Moment hierarchy for the spin-1/2 Heisenberg model on the plaquette square lattice, J = (1, −0.3)

Spins 1/2 sit on the infinite plaquette square lattice. Its 2D cell has four sites (A1 to A4), and A2(0,−1) is A2 shifted by (0,−1) cells. Each cell's eight bonds form two symmetry classes:
class 1, J₁ = 1: A1–A2, A1–A4, A2–A3, A3–A4 (making squares)
class 2, J₂ = −0.3: A1–A2(0,−1), A1–A4(−1,0), A2–A3(−1,0), A3–A4(0,1) (making squares)
H = Σ J Sᵢ·Sⱼ counts each bond once, with ħ = 1. Bound the ground-state energy per site, e.

Bounds and proved ranges are rounded outwards (lower ends down, upper ends up), and a tiny safety margin can shift even round values. Gaps and percentages come from the printed numbers.

Let c₁, c₂ be the means of ⟨S·S⟩ over each class. Then e = c₁ − 0.3 c₂. Adding angular momenta shows −c₂ ≥ −1/4 on a bond and 2c₁ ≥ −1 on a two-arm star (A1, A2, A4). Multiplying by 0.3 and 0.5 and summing gives e ≥ −0.5750.

Any state bounds e from above. These repeat a unit along the given cell vectors, perhaps with commuting or disjoint gates on top, so that interval arithmetic can evaluate them on the infinite lattice.
optimized unit | repeated by | e ≤
eight unentangled spins | (1,1) (1,−1) | −0.325 + 10⁻⁶
eight spins with 16 commuting gates exp(−iθSᶻSᶻ), one a bond, in local axes | (1,1) (1,−1) | −0.4480
one 16-site cluster | (2,0) (0,2) | −0.5048
one 16-site cluster joined by three 4-site gates | (2,0) (0,2) | −0.5048

The matrix ⟨P†Q⟩ over any list of operators is positive semidefinite in every state. A ground state averaged over symmetries keeps its energy, so entries can be equated under translations and 8 point operations, and many vanish or coincide by spin symmetries and time reversal. Optimizing over the remaining entries, or moments, is a semidefinite program, whose dual certificate is verified in interval arithmetic. The list is centred on A1, with 1 included, and reach is the sum of an operator's sites' distances from the centre, in bonds. For example, with A1, A2, A2(0,−1) as sites 0 to 2, the matrix's real part, summed over components, includes
P \ Q | S₀ | S₁ | S₂ | iS₀×S₁ | iS₀×S₂
S₀ | 3/4 | c₁ | c₂ | −c₁ | −c₂
S₁ | c₁ | 3/4 | ⟨S₁·S₂⟩ | c₁ | 0
S₂ | c₂ | ⟨S₁·S₂⟩ | 3/4 | 0 | c₂
iS₀×S₁ | −c₁ | c₁ | 0 | 3/8 − (1/2)c₁ | (1/2)⟨S₁·S₂⟩
iS₀×S₂ | −c₂ | 0 | c₂ | (1/2)⟨S₁·S₂⟩ | 3/8 − (1/2)c₂

rung | operators added (how many) | moments | e ≥ | relative gap to −0.5048 | uncertified c₁, c₂ | seconds
1 | Sᵢ to reach 1 (5) | 6 | −0.9751 | 93% | −0.75, 0.75 | <0.1
2 | Sᵢ to reach 5 (61) | 80 | −0.9751 | 93% | −0.75, 0.75 | <0.1
3 | Sᵢ·Sⱼ on bonds to reach 7 (64) | 218 | −0.6326 | 25% | −0.57, 0.21 | 0.2
4 | Sᵢ×Sⱼ on bonds to reach 5 (36) | 361 | −0.5144 | 1.9% | −0.49, 0.10 | 0.3
5 | rank-2 SᵢSⱼ on bonds to reach 5 (36) | 361 | −0.5144 | 1.9% | −0.49, 0.10 | 0.4
6 | products of spins two steps apart to reach 2 (42) | 743 | −0.5125 | 1.5% | −0.49, 0.08 | 0.9
7 | three-spin products to reach 3 (72) | 1268 | −0.5112 | 1.3% | −0.49, 0.08 | 2
8 | Sᵢ to reach 7 (113); Sᵢ×Sⱼ on bonds to reach 9 (100); rank-2 SᵢSⱼ on bonds to reach 7 (64); products of spins two steps apart to reach 4 (138); three-spin products to reach 6 (248) | 6915 | −0.5103 | 1.1% | −0.49, 0.07 | 130
Rank 2 is the symmetric traceless part of the tensor product, and pairs two steps apart get all three products. Three-spin products live on connected triples, as Sᵢ(Sⱼ·Sₖ) and Sᵢ·(Sⱼ×Sₖ). The levels of a two-arm star require 2c₁ ≥ −1, but rungs 1, 2 and 3 have −1.50, −1.50 and −1.14. Rung 4 has −0.98.

Starting from rung 7's −0.5112, each group of operators is either dropped or extended by one shell, and the extensions' gains were used to choose rung 8:
operators | e ≥ if dropped | next reach (how many) | moments | e ≥ if extended
Sᵢ | −0.5139 | 6 (85) | 1546 | −0.5111
Sᵢ·Sⱼ on bonds | −0.5112 | 9 (100) | 1438 | −0.5112
Sᵢ×Sⱼ on bonds | −0.5140 | 7 (64) | 1540 | −0.5109
rank-2 SᵢSⱼ on bonds | −0.5112 | 7 (64) | 1540 | −0.5112
products of spins two steps apart | −0.5115 | 4 (138) | 1858 | −0.5109
three-spin products | −0.5125 | 4 (88) | 1499 | −0.5110
Adding Sᵢ·Sⱼ on bonds gained 0.3425 at first, but none of that is lost by dropping them now.

Rung 8 raises the −0.5750 worked out above to −0.5103, with a separate certificate that isn't printed. So −0.5103 ≤ e ≤ −0.5048, which is 0.1798 to 0.1853 below the unentangled state's −0.325. Quantum Monte Carlo on 1024 sites at temperature 1/40 gives an uncertified −0.5098 ± 0.0001, 9.1% of the way from the lower bound to the upper. Minimizing and maximizing a mean under rung 7 and e ≤ −0.5048 bounds it too.
symmetry-averaged mean | rung 8, uncertified | best trial state | proved range
c₁ | −0.489 | −0.496 | −0.500 to −0.463
c₂ | 0.070 | 0.031 | 0.018 to 0.138
S·S on A1–A3 (2 steps) | 0.248 | not run | ≥ 0.233
S·S on A1–A3(−1,0) (2 steps) | −0.072 | not run | −0.157 to −0.015
S·S on A1–A2(1,0) (3 steps) | 0.052 | not run | −0.001 to 0.127
S·S on A1–A2(1,−1) (3 steps) | −0.027 | not run | −0.130 to 0.054
S·S on A1–A1(1,1) (4 steps) | 0.024 | not run | not run

At other values of J₂, rung 7 and a state with commuting gates, its repeating unit and angles chosen afresh for each row, give these bounds, beside the rung's uncertified means:
J₂ | e ≥ | e ≤ | relative gap | c₁ | c₂ | S·S on A1–A3
−0.9 | −0.5989 | −0.5572 | 7.5% | −0.43 | 0.19 | 0.25
−0.7 | −0.5628 | −0.5181 | 8.6% | −0.44 | 0.17 | 0.25
−0.5 | −0.5324 | −0.4815 | 11% | −0.47 | 0.13 | 0.25
−0.1 | −0.5012 | −0.4180 | 20% | −0.50 | 0.02 | 0.25
0.1 | −0.5013 | −0.4186 | 20% | −0.50 | −0.03 | 0.25
0.5 | −0.5483 | −0.4973 | 10% | −0.44 | −0.22 | 0.24